The lowest band of a two-dimensional electron in a reversing magnetic field

H = −∂²/∂x² + (−i∂/∂y − A(x))² acts in the continuum plane. The field B = A′ is −1 for x < 0, 0 for 0 < x < 0.5 and 1 for x > 0.5, and A(0) = 0. Enclose E, the bottom of the spectrum.

Bounds are rounded outwards (lower ones down, upper ones up), and the least values of G and the parabolas' minima are rounded down. Gaps come from the printed numbers.

Here A = −x, 0 and x − 0.5 in turn. For ψ = e^(iky)f(x), the potential for f is (A − k)², with lowest level E(k). The commutator of the two velocities gives H ≥ B ≥ −1. Dropping the field altogether gives 0.

From above, take f = 25 − 4x² on −2.5 < x < 2.5, and 0 elsewhere.
x | ∫f² | ∫f′² | ∫Af² | ∫A²f²
−2.5 to 0 | 2500/3 | 1000/3 | 15625/24 | 15625/21
0 to 0.5 | 4564/15 | 8/3 | 0 | 0
0.5 to 2.5 | 7936/15 | 992/3 | 4672/15 | 28928/105
The best k is ⟨A⟩ ≈ 0.5775, with energy 0.4000 + 0.6117 − 0.3335, so E ≤ 0.679.

At k = 0.5, for any continuous F, expanding ∫(f′ + Ff)² ≥ 0 bounds E(k) by the least of G = F′ − F² + (A − 0.5)².
x | F | G | least
below −1.5 | 0.19 + 0.9x | 1.1139 + 0.658x + 0.19x² | 0.544
−1.5 to −1.25 | 0.16 + 0.88x | 1.1044 + 0.7184x + 0.2256x² | 0.534
−1.25 to −1 | 0.11 + 0.84x | 1.0779 + 0.8152x + 0.2944x² | 0.518
−1 to −0.75 | 0.07 + 0.8x | 1.0451 + 0.888x + 0.36x² | 0.517
−0.75 to −0.5 | 0.01 + 0.72x | 0.9699 + 0.9856x + 0.4816x² | 0.501
−0.5 to −0.25 | −0.03 + 0.64x | 0.8891 + 1.0384x + 0.5904x² | 0.517
−0.25 to 0 | −0.07 + 0.48x | 0.7251 + 1.0672x + 0.7696x² | 0.506
0 to 0.25 | −0.07 + 0.28x | 0.5251 + 0.0392x − 0.0784x² | 0.525
0.25 to 0.5 | −0.07 + 0.28x | 0.5251 + 0.0392x − 0.0784x² | 0.525
0.5 to 0.75 | −0.17 + 0.48x | 1.4511 − 1.8368x + 0.7696x² | 0.506
0.75 to 1 | −0.29 + 0.64x | 1.5559 − 1.6288x + 0.5904x² | 0.517
1 to 1.25 | −0.37 + 0.72x | 1.5831 − 1.4672x + 0.4816x² | 0.501
1.25 to 1.5 | −0.47 + 0.8x | 1.5791 − 1.248x + 0.36x² | 0.517
1.5 to 1.75 | −0.53 + 0.84x | 1.5591 − 1.1096x + 0.2944x² | 0.518
1.75 to 2 | −0.53 + 0.84x | 1.5591 − 1.1096x + 0.2944x² | 0.513
above 2 | −0.65 + 0.9x | 1.4775 − 0.83x + 0.19x² | 0.571
So E(0.5) ≥ 0.501, against an uncertified estimate of 0.562.

Outside −2.5 ≤ k ≤ 2.5, |A − k| ≥ 2.5 for 0 ≤ x ≤ 0.5. Any zero of A − k then has 2.5 magnetic lengths of uniform field on each side. Cut out with Neumann ends, that oscillator starts above 0.98|B|, and the potential is higher everywhere else, so E(k) ≥ 0.98. In between, E(k) − k² is a minimum of functions linear in k, so it's concave and lies above its chords. Fine step potentials bound E(k) at each node:
k | E(k) ≥ | parabola below E back to the last node (rounded) | its minimum
−2.5 | 8.339 | – | –
0.3 | 0.598 | k² − 0.5646k + 0.6774 | 0.597 at 0.28
0.51 | 0.561 | k² − 0.9862k + 0.8039 | 0.560 at 0.49
0.6 | 0.562 | k² − 1.0989k + 0.8613 | 0.559 at 0.549
0.7 | 0.575 | k² − 1.1700k + 0.9040 | 0.562 at 0.6
1 | 0.667 | k² − 1.3933k + 1.0603 | 0.575 at 0.7
1.6 | 0.908 | k² − 2.1983k + 1.8653 | 0.657 at 1.10
2.5 | 0.997 | k² − 4.0011k + 4.7498 | 0.747 at 2.00
The weakest stretch, 0.51 to 0.6, gives E ≥ 0.559.

Finite elements at k = 0.54 give E ≤ 0.560746. Adding nodes where the bound is weakest, with each E(k) bounded to five places:
nodes | weakest k | lower | gap/max abs(B) | seconds
2 | 0.73 | −2.2 | 2.8 | 0.9
4 | 1.64 | 0.25 | 0.31 | 1
7 | 0.67 | 0.5580 | 0.0027 | 2
10 | 0.53 | 0.560669 | 7.7e-5 | 3
With 10 nodes, the parabolas stay above the unrounded upper bound outside [0.51, 0.6], so any minimizing k lies there.

At k = 0.54, ⟨x⟩ ≈ 0.25, ⟨(A − k)²⟩ ≈ 0.267 and E″ ≈ 1.2, and the regions hold 0.4036, 0.1928 and 0.4036 of the state (uncertified). The band dips at least 0.439 below the bulk Landau level 1.